Quantum free energy of a tilted sextic well at T = 1/4

With ħ and Boltzmann's constant 1, H = p²/2 + V on the whole line, and V = x⁶ − 2x² + x. Bound F = −T ln Z, where Z = tr e^(−H/T).

Bounds are rounded outwards (lower ones down, upper ones up), and the gaps between them come from the printed numbers, unless stated otherwise.

Take a Gaussian state centred at −14/25 with variances 4/25 in x and 25/16 in p. By Wick, ⟨x⁶⟩ ≈ 0.68958 and ⟨x²⟩ ≈ 0.4736, so ⟨H⟩ ≈ 0.78125 + 0.68958 − 0.94720 − 0.56000 ≈ −0.03637. The variances' product is (n + ½)² = 1/4, and that Bose occupation n gives the entropy S = (n + 1)ln(n + 1) − n ln n = 0. Any state has ⟨H⟩ − TS ≥ F (Gibbs–Bogoliubov), so F ≤ −0.0363.

Oscillator states |n⟩ of frequency 29/9 about −5/9 have ⟨H⟩ ≈ 0.074726n³ + 0.78094n² + 2.2522n − 0.036034, whose lowest values are −0.036, 3.072, 8.190, 15.767, 26.250. By Peierls's inequality their Boltzmann factors sum to at most Z, so all those with n ≤ 39 together give F ≤ −0.0360.

From below, V = (283/400)x² + x − 6859/4000 + P with P = (x² + 19/10)(x² − 19/20)² ≥ 0. Dropping P lowers every level, and leaves a harmonic well with floor −2.0681 at −200/283 and ω² = 283/200. The floor plus T ln(2 sinh(ω/2T)), about −2.0681 + 0.5926, gives F ≥ −1.4755.

Golden–Thompson, tr e^(A+B) ≤ tr e^A e^B, puts F above its classical value: Z ≤ √(T/2π) ∫e^(−V/T). The first factor is 0.19947, and interval arithmetic puts the integral at most 921.2, so F ≥ −1.3034. Keeping ω²(x + 2/3)²/2 with the kinetic energy, for ω = 4/3, Mehler's kernel gives Z ≤ √(ω/(2π sinh(ω/T))) ∫exp((κ(x + 2/3)² − V)/T) with κ = ω²/2 − Tω tanh(ω/2T) ≈ 0.5588. The first factor is 0.04527, and with κ unrounded the integral is at most 1282.681, so F ≥ −1.0154.

Jensen's inequality for paths about their centroid (Feynman–Hibbs) smears V with variance 1/(12T) = 1/3 into x⁶ + 5x⁴ + 3x² + x − 1/9. The same formula then bounds Z from below, with an integral of at least 0.9537, so F ≤ 0.4149. Binding paths to their centroid with frequency ω = 16/5 (Feynman–Kleinert) cuts the variance to v = (T/ω²)(u coth u − 1) ≈ 0.131837, where u = ω/2T, and adds T ln(sinh u/u) − ω²v/2 ≈ 0.28763. The potential is then about x⁶ + 1.978x⁴ − 1.218x² + x + 0.05833. Unrounded, it gives an integral of at least 6.347, so F ≤ −0.0589.

Another split, picked for its gap in a larger basis, is V = (43/16)x² + x − 125/32 + P with P = (x² + 5/2)(x² − 5/4)². Now keep P, and let Π project on the harmonic well's lowest states. The levels of ΠHΠ bound F from above. Replacing P by the smaller PΠ(ΠPΠ)⁻¹ΠP (Bazley–Fox) bounds it from below, and changes only finitely many harmonic levels, so the rest sum exactly. Gaps are relative to the estimated mean energy above V's minimum, Δ ≈ 1.79.
states | F ≥ | F ≤ | gap/Δ | time
2 | −0.422 | 0.016 | 24% | <0.01 s
4 | −0.301 | −0.115 | 10% | <0.01 s
6 | −0.252 | −0.198 | 3.0% | <0.01 s
8 | −0.240 | −0.220 | 1.1% | <0.01 s
12 | −0.2329 | −0.2298 | 0.17% | <0.01 s
16 | −0.23211 | −0.23155 | 0.031% | <0.01 s
24 | −0.231863 | −0.231839 | 0.0013% | <0.01 s
32 | −0.2318566 | −0.2318523 | 0.00024% | <0.01 s
With 16 states the first levels lie in [−0.2318, −0.2311], [1.381, 1.383], [3.841, 3.847], [7.05, 7.08], [10.81, 10.88]. With the first split, 12 states would leave an unrounded gap of 3.4% of Δ.

These are the bounds on F over a range of temperatures, with each simple method's parameters chosen anew.
T | harmonic: F ≥ | classical: F ≥ | Mehler: F ≥ | 32 states | Gaussian: F ≤ | Peierls: F ≤ | Hibbs: F ≤ | Kleinert: F ≤
1 | −1.815 | −0.873 | −0.772 | [−0.428, −0.427] | −0.084 | −0.095 | −0.336 | −0.373
1/2 | −1.522 | −0.984 | −0.809 | [−0.252, −0.251] | −0.036 | −0.036 | 0.010 | −0.132
1/4 | −1.476 | −1.304 | −1.016 | [−0.232, −0.231] | −0.036 | −0.036 | 0.415 | −0.058
1/8 | −1.474 | −1.573 | −1.199 | [−0.232, −0.231] | −0.036 | −0.036 | 3.582 | −0.041
1/16 | −1.474 | −1.753 | −1.315 | [−0.232, −0.231] | −0.036 | −0.036 | 33.217 | −0.037